Where Temple's bound loses for ¹Σ⁺, ³Σ⁺ and ³Π in FC¹³⁺ at R = 0.25 bohr

Two electrons move in the continuum around fixed nuclei: F and C are a distance R apart, where R = 0.25. In atomic units Ĥ = h₁ + h₂ + 1/r₁₂, with h = −∇²/2 − 9/r_F − 6/r_C. Energies omit the nuclear repulsion, 54/0.25 = 216. The point group is C∞v, of whose rotations about the z axis only multiples of 45° are used to sort the states. In each of the sectors ¹Σ⁺ (totally symmetric), ³Σ⁺ and ³Π (transforming like x), the levels are E₀ ≤ E₁ ≤ …, with each multiplet counted once. How is a trial function's residual spread over kinetic energy, and what does weighting it gain?

Bounds are rounded outwards (lower ones and ρ down, upper ones up), and gaps and percentages come from the printed numbers. Gaps, w and w·m are rounded up, and shares of ‖r‖² down.

Certified lower bounds on the levels of h include −66.570 (1σ), −35.962 (2σ), −24.589 (1π), −21.067 (3σ), −14.144 (4σ), −12.716 (2π) and −11.444 (3π). Their sums bound the levels of Ĥ, as the repulsion is positive. Bazley's projection, 1/r₁₂ ≥ (Q r₁₂ Q)⁻¹ with Q spanned by the pairs of 37 orbitals, restores part of it:

sector | some low configurations without repulsion | Bazley's E₀ ≥ | Bazley's E₁ ≥
¹Σ⁺ | (1σ)² −133.140, 1σ 2σ −102.532, 1σ 3σ −87.637 | −128.104 | −98.269
³Σ⁺ | 1σ 2σ −102.532, 1σ 3σ −87.637, 1σ 4σ −80.714 | −99.547 | −85.607
³Π | 1σ 1π −91.159, 1σ 2π −79.286, 1σ 3π −78.014 | −88.611 | −77.710

For a normalized ψ of K symmetrized correlated Gaussians, λ = ⟨Ĥ⟩ is an upper bound and r = (Ĥ − λ)ψ is the residual. If λ < ρ ≤ E₁, then (Ĥ − E₀)(Ĥ − ρ) ≥ 0, which gives Temple's E₀ ≥ λ − ‖r‖²/(ρ − λ). Even with half its kinetic energy, h is certified to stay above −108. So with T the electrons' kinetic energy and any s > 0, Ĥ + c ≥ (T + s)/2 for c = 216 + s/2. Dividing the product by Ĥ + c discounts the residual's short wavelengths, and gives the weighted bound E₀ ≥ λ − μ(ρ + c)/(ρ − λ) for a certified μ ≥ 2⟨r|(T + s)⁻¹|r⟩. Both norms are rounded up far enough to cover the rounding of λ.

Both norms come from m(t) = ⟨r|exp(−tT)|r⟩, in which kinetic energies above about 1/t are damped: ‖r‖² = m(0), and μ must be at least 2∫exp(−st)m(t)dt over t > 0. That integrand is convex, so trapezoids overestimate it, and any μ ≥ Σ w·m will do. The weight w is exp(−st) times the lengths of the intervals beside t, with 2/s for the unbounded one. Each sector's first table has m for several bases, and that sum for the largest, all rounded up. Its second compares some smaller bases' gaps with their error, estimated by the height δ of their λ above the best one.

¹Σ⁺ has ρ = −98.27, s = 50 and c = 241:

t | m, K = 16 | m, K = 64 | m, K = 256 | w | w·m
0 | 862 | 105 | 26.9 | 5.00×10⁻⁸ | 1.35×10⁻⁶
5×10⁻⁸ | not computed | not computed | 1.07 | 2.00×10⁻⁷ | 2.14×10⁻⁷
2×10⁻⁷ | not computed | not computed | 0.231 | 9.50×10⁻⁷ | 2.20×10⁻⁷
1×10⁻⁶ | not computed | 12.3 | 0.0661 | 4.80×10⁻⁶ | 3.18×10⁻⁷
5×10⁻⁶ | not computed | 3.95 | 0.0223 | 1.90×10⁻⁵ | 4.24×10⁻⁷
2×10⁻⁵ | 166 | 1.50 | 0.00972 | 9.50×10⁻⁵ | 9.24×10⁻⁷
0.0001 | 56.1 | 0.464 | 0.00341 | 0.000478 | 1.63×10⁻⁶
0.0005 | 14.1 | 0.116 | 0.00101 | 0.00186 | 1.88×10⁻⁶
0.002 | 3.47 | 0.0274 | 0.000216 | 0.00860 | 1.86×10⁻⁶
0.01 | 0.422 | 0.00308 | 1.88×10⁻⁵ | 0.0292 | 5.49×10⁻⁷

The sum is at most 9.37×10⁻⁶. With μ = 9.37×10⁻⁶ and λ = −127.6412360 the gap is 9.37×10⁻⁶·142.73/29.3712360 ≤ 0.0000456, against Temple's 26.9/29.3712360 ≤ 0.916. So E₀ ∈ [−127.6412816, −127.6412360].

K | λ | δ | ‖r‖² | μ | Temple gap/δ | weighted gap/δ
4 | −126.649 | 0.992 | 2360 | 1.99 | 84 | 10
8 | −127.396 | 0.245 | 1630 | 0.570 | 228 | 11
16 | −127.592 | 0.0492 | 862 | 0.129 | 598 | 13
32 | −127.6362 | 0.00504 | 322 | 0.0140 | 2176 | 14
64 | −127.64083 | 0.000406 | 105 | 0.00115 | 8805 | 14

³Σ⁺ has ρ = −85.61, s = 50 and c = 241:

t | m, K = 16 | m, K = 64 | m, K = 256 | w | w·m
0 | 927 | 164 | 26.9 | 2.00×10⁻⁷ | 5.38×10⁻⁶
2×10⁻⁷ | not computed | not computed | 0.963 | 1.00×10⁻⁶ | 9.63×10⁻⁷
1×10⁻⁶ | not computed | 34.0 | 0.236 | 4.80×10⁻⁶ | 1.14×10⁻⁶
5×10⁻⁶ | not computed | 9.93 | 0.0768 | 1.90×10⁻⁵ | 1.46×10⁻⁶
2×10⁻⁵ | 290 | 3.24 | 0.0338 | 9.50×10⁻⁵ | 3.22×10⁻⁶
0.0001 | 105 | 0.912 | 0.0130 | 0.000478 | 6.22×10⁻⁶
0.0005 | 30.7 | 0.246 | 0.00460 | 0.00186 | 8.56×10⁻⁶
0.002 | 7.79 | 0.0594 | 0.00130 | 0.00860 | 1.12×10⁻⁵
0.01 | 0.969 | 0.00710 | 0.000128 | 0.0292 | 3.74×10⁻⁶

The sum is at most 4.19×10⁻⁵. With μ = 4.19×10⁻⁵ and λ = −99.470623 the gap is 4.19×10⁻⁵·155.39/13.860623 ≤ 0.000470, against Temple's 26.9/13.860623 ≤ 1.95. So E₀ ∈ [−99.471093, −99.470623].

K | λ | δ | ‖r‖² | μ | Temple gap/δ | weighted gap/δ
2 | −94.208 | 5.26 | 2970 | 7.51 | 66 | 26
4 | −97.362 | 2.11 | 2610 | 3.82 | 105 | 24
8 | −98.809 | 0.662 | 1820 | 1.38 | 208 | 25
16 | −99.360 | 0.111 | 927 | 0.250 | 607 | 25
32 | −99.457 | 0.0136 | 394 | 0.0324 | 2092 | 27

³Π has ρ = −77.71, s = 50 and c = 241 (its Gaussians also reach ³Φ, which Bazley's bound puts above −72.699):

t | m, K = 16 | m, K = 64 | m, K = 256 | w | w·m
0 | 440 | 96.2 | 34.5 | 2.00×10⁻⁷ | 6.90×10⁻⁶
2×10⁻⁷ | not computed | not computed | 2.76 | 1.00×10⁻⁶ | 2.76×10⁻⁶
1×10⁻⁶ | not computed | 15.4 | 0.802 | 4.80×10⁻⁶ | 3.85×10⁻⁶
5×10⁻⁶ | not computed | 4.94 | 0.244 | 1.90×10⁻⁵ | 4.64×10⁻⁶
2×10⁻⁵ | 78.1 | 1.77 | 0.0813 | 9.50×10⁻⁵ | 7.73×10⁻⁶
0.0001 | 25.5 | 0.554 | 0.0295 | 0.000478 | 1.42×10⁻⁵
0.0005 | 8.35 | 0.175 | 0.0110 | 0.00186 | 2.05×10⁻⁵
0.002 | 2.70 | 0.0493 | 0.00365 | 0.00860 | 3.14×10⁻⁵
0.01 | 0.361 | 0.00638 | 0.000533 | 0.0292 | 1.56×10⁻⁵

The sum is at most 0.000108. With μ = 0.000108 and λ = −88.53476 the gap is 0.000108·163.29/10.82476 ≤ 0.00163, against Temple's 34.5/10.82476 ≤ 3.19. So E₀ ∈ [−88.53639, −88.53476].

K | λ | δ | ‖r‖² | μ | Temple gap/δ | weighted gap/δ
1 | −81.830 | 6.70 | 1850 | 9.96 | 67 | 59
2 | −85.855 | 2.68 | 1880 | 4.10 | 86 | 31
4 | −87.470 | 1.06 | 1540 | 1.84 | 149 | 29
8 | −88.289 | 0.246 | 845 | 0.452 | 325 | 28
16 | −88.498 | 0.0368 | 440 | 0.0779 | 1108 | 32

At most 2.72 m(t) of ‖r‖² can lie at kinetic energies T < 1/t, so the rest lies higher. That share is shown for the largest basis, using a lower bound on its ‖r‖². The table also gives the factors by which the error and the two norms fall as K grows, and the enclosure's width relative to the ionization energy (the ion's ground energy, from a separate trial function, less this level's upper bound: −66.561 + 127.641 = 61.080 for ¹Σ⁺, −66.561 + 99.470 = 32.909 for ³Σ⁺, −66.561 + 88.534 = 21.973 for ³Π).

sector | share of ‖r‖² | K | δ falls by | μ by | ‖r‖² by | width | seconds for the largest basis
¹Σ⁺ | 1 − 2.72·1.07/26.8 ≥ 89% at T > 20000000 | 16 → 64 | 121 | 112 | 8.2 | 0.000075% | 37
³Σ⁺ | 1 − 2.72·0.963/26.8 ≥ 90% at T > 5000000 | 8 → 32 | 49 | 43 | 4.6 | 0.0014% | 35
³Π | 1 − 2.72·2.76/34.3 ≥ 78% at T > 5000000 | 4 → 16 | 29 | 24 | 3.5 | 0.0074% | 53